Spin-3/2 Ising model on the three-layer fcc(100) film, with J₁, J₁′, J₁″ and D

The infinite three-layer fcc(100) film consists of the integer points (x, y, z) with x + y + z even and z = 0, 2 (type A) or 1 (type B), with metric R² = x² + y² + z². Each site has a doubled spin S = ±1 or ±3, and H = Σ J SᵢSⱼ + Σ D Sᵢ², counting each pair once, with couplings labelled by symmetry class.

class | R² | example | pairs per site
1 | 2 | (0,0,0) to (1,0,1), A–B | 8/3
1′ | 2 | (0,0,0) to (1,1,0), A–A | 4/3
1″ | 2 | (1,0,1) to (0,1,1), B–B | 2/3

Bound the ground-state energy per site, E₀, for (J₁, J₁′, J₁″, D) = (4, 3, −4, 7), (10, 10, 7, 22) and (−3, 2, 2, 3).

With spatial averages Q = ⟨S²⟩ and C = ⟨SᵢSⱼ⟩, the energy per site is E = (8/3)J₁C₁ + (4/3)J₁′C₁′ + (2/3)J₁″C₁″ + (2/3)DQ_A + (1/3)DQ_B. An inequality that holds in every state of a small cluster can be averaged over all the cluster's symmetry images. That makes it a linear constraint on these moments in any configuration, periodic or not. Below, a, b, c, … are the values on a cluster's sites, in order, and brackets give the classes of their pairs. Each step adds a constraint that the last optimum violates, and minimizes E again. The steps were picked from a wider search, with the final certificate known.

For (4, 3, −4, 7), E = (14/3)Q_A + (7/3)Q_B + (32/3)C₁ + 4C₁′ − (8/3)C₁″. Term by term, E ≥ −149 at the moments (Q_A, Q_B, C₁, C₁′, C₁″) = (1, 1, −9, −9, 9).
On the pair a (0,0,0), b (1,0,1) [types AB; in class 1], L₁ = ⟨(a+b)²⟩ = Q_A + Q_B + 2C₁ ≥ 0. It was −16 at the last optimum; now linear programming gives E ≥ −93 at (9, 9, −9, −9, 9).
On the equilateral triangle a (0,0,0), b (1,1,0), c (1,0,1) [types AAB; ac, bc in class 1; ab in 1′], ⟨(a+b+c)²⟩ = 2Q_A + Q_B + 4C₁ + 2C₁′ ≥ 1, as the sum is odd, so L₂ = −1 + 2Q_A + Q_B + 4C₁ + 2C₁′ ≥ 0. It was −28; now E ≥ −37 at (9, 9, −9, 5, 9).
On the sites of L₂, (2a+2b+3c)² ≥ 1 gives L₃ = −1 + 8Q_A + 9Q_B + 24C₁ + 8C₁′ ≥ 0. It was −24; now E ≥ −33 at (3, 9, −6, 5, 9).
On the sites of L₁, 3a² + b² + 4ab ≥ 0 in all 4² states, so L₄ = 3Q_A + Q_B + 4C₁ ≥ 0. It was −6; now E ≥ −95/3 at (5, 9, −6, 3, 9).
The certificate is E + 95/3 = (10/9)L₂ + (2/9)L₃ + (2/9)L₄ + (9 − Q_B) + (8/3)(9 − C₁″), in which no term is negative. From above, a search of periodic cells suggests S = −3 where 2x + z ≡ 0 mod 4; S = +3 for 1, 3; otherwise S = −1 (6-site cell). Per cell SᵢSⱼ sums to −96 over 16, 24 over 8 and 36 over 4 pairs, which matches the optimum, so E₀ = −95/3.
Relative to the ordering energy (a uniformly random configuration’s energy minus this one’s), 35 + 95/3 = 200/3, the gap went 176%, 92%, 8.0%, 2.0%, 0, and dropping one constraint reopens it to 15% (L₂), 8.0% (L₃) or 2.0% (L₄). For general couplings the multipliers are (10J₁′ + 4D − 12J₁)/9 on L₂, (3J₁ − J₁′ − D)/9 on L₃, (2D − 4J₁′)/9 on L₄, (5J₁ − J₁′ − 2D)/3 on (9 − Q_B) and −2J₁″/3 on (9 − C₁″). Varying J₁″ alone, the proof holds for J₁″ ≤ 0.

For (10, 10, 7, 22), E = (44/3)Q_A + (22/3)Q_B + (80/3)C₁ + (40/3)C₁′ + (14/3)C₁″. With L₁ to L₄, E ≥ −100/3 at (1, 1, −1, 1, −9).
On (1,0,1), (0,1,1) [types BB; in class 1″], ⟨(a+b)²⟩ = 2Q_B + 2C₁″, so L₅ = Q_B + C₁″ ≥ 0. It was −8; now E ≥ −28 at (1, 9, −3, 1, −9).
On (0,0,0), (1,0,1), (0,1,1) [types ABB; ab, ac in 1; bc in 1″], (a+b+c)² ≥ 1 gives L₆ = −1 + Q_A + 2Q_B + 4C₁ + 2C₁″ ≥ 0. It was −12, but (1, 9, 0, −5, −9) still reaches −28.
On (0,0,0), (1,1,0) [types AA; in class 1′], ⟨(a+b)²⟩ = 2Q_A + 2C₁′, so L₇ = Q_A + C₁′ ≥ 0. It was −4; now E ≥ −52/3 at (9, 9, −2, −9, −9).
On the sites of L₂, (2a+2b+c)² ≥ 1 gives L₈ = −1 + 8Q_A + Q_B + 8C₁ + 8C₁′ ≥ 0. It was −8; now E ≥ −8 at (9, 9, −3, −7, −7).
On the sites of L₂, ab + ac + bc ≥ −9 in all 4³ states, so L₉ = 9 + 2C₁ + C₁′ ≥ 0. It was −4; now E ≥ −4 at (5, 9, −3, −3, −5).
On the regular tetrahedron a (0,0,0), b (1,1,0), c (1,0,1), d (0,1,1) [types AABB; ac, ad, bc, bd in 1; ab in 1′; cd in 1″], ⟨(a+b+c+d)²⟩ = 2Q_A + 2Q_B + 8C₁ + 2C₁′ + 2C₁″, so L₁₀ = Q_A + Q_B + 4C₁ + C₁′ + C₁″ ≥ 0. It was −6; now E ≥ 4 at (1, 1, 0, −1, −1).
The certificate is E − 4 = 2L₂ + (14/3)L₇ + (14/3)L₁₀ + (4/3)(−1 + Q_A) + (2/3)(−1 + Q_B). Take S = −1 where x ≡ 0 mod 2; otherwise S = +1 (6-site cell). Per cell SᵢSⱼ sums to 0 over 16, −8 over 8 and −4 over 4 pairs, which matches the optimum, so E₀ = 4.
Relative to the ordering energy, 110 − 4 = 106, the gap went 35%, 30%, 30%, 20%, 11%, 7.5%, 0, and dropping one constraint reopens it to 7.5% (L₁₀). Dropping just L₂ or L₇ costs nothing. As C₁ = (1/4)L₂ − (1/2)L₇ − (1/4)(−1 + Q_B), any configuration within ε of E₀ has −(3/8)ε ≤ C₁ ≤ (1/8)ε.

For (−3, 2, 2, 3), E = 2Q_A + Q_B − 8C₁ + (8/3)C₁′ + (4/3)C₁″. With L₁ to L₁₀, E ≥ −81 at (9, 9, 9, −9, −9).
On the sites of L₂, (a+b−c)² ≥ 1 gives L₁₁ = −1 + 2Q_A + Q_B − 4C₁ + 2C₁′ ≥ 0. It was −28; now E ≥ −131/3 at (9, 9, 9, 5, −9).
On the sites of L₆, (b+c−a)² ≥ 1 gives L₁₂ = −1 + Q_A + 2Q_B − 4C₁ + 2C₁″ ≥ 0. It was −28; now E ≥ −25 at (9, 9, 9, 5, 5).
On the sites of L₂, ab − ac − bc ≥ −9 in all 4³ states, so L₁₃ = 9 − 2C₁ + C₁′ ≥ 0. It was −4; now E ≥ −59/3 at (5, 9, 9, 9, 7).
On the sites of L₆, −ab − ac + bc ≥ −9 in all 4³ states, so L₁₄ = 9 − 2C₁ + C₁″ ≥ 0. It was −2; now E ≥ −17 at (5, 9, 9, 9, 9).
On the regular tetrahedron a (0,0,0), b (1,1,0), c (1,0,1), d (0,1,1) [types AABB], add these lines, whose means follow the arrows:
  3(a² + b²) → 6Q_A
  2(c² + d²) → 4Q_B
  −5(ac + ad + bc + bd) → −20C₁
  6ab → 6C₁′
  4cd → 4C₁″
Over 4⁴ states the least sum is 0, so L₁₅ = 3Q_A + 2Q_B − 10C₁ + 3C₁′ + 2C₁″ ≥ 0. It was −12; now E ≥ −9 at (5, 9, 6, 3, 9).
The certificate is E + 9 = (2/3)L₁₃ + (2/3)L₁₅ + (1/3)(9 − Q_B). Take S = +3 everywhere. Per cell SᵢSⱼ sums to 72 over 8, 36 over 4 and 18 over 2 pairs, and the moments are (9, 9, 9, 9, 9), so E₀ = −9.
Relative to the ordering energy, 15 + 9 = 24, the gap went 300%, 144%, 67%, 44%, 33%, 0, and dropping one constraint reopens it to 11% (L₁₃) or 33% (L₁₅).

The searches whose results were kept took 0.2 s.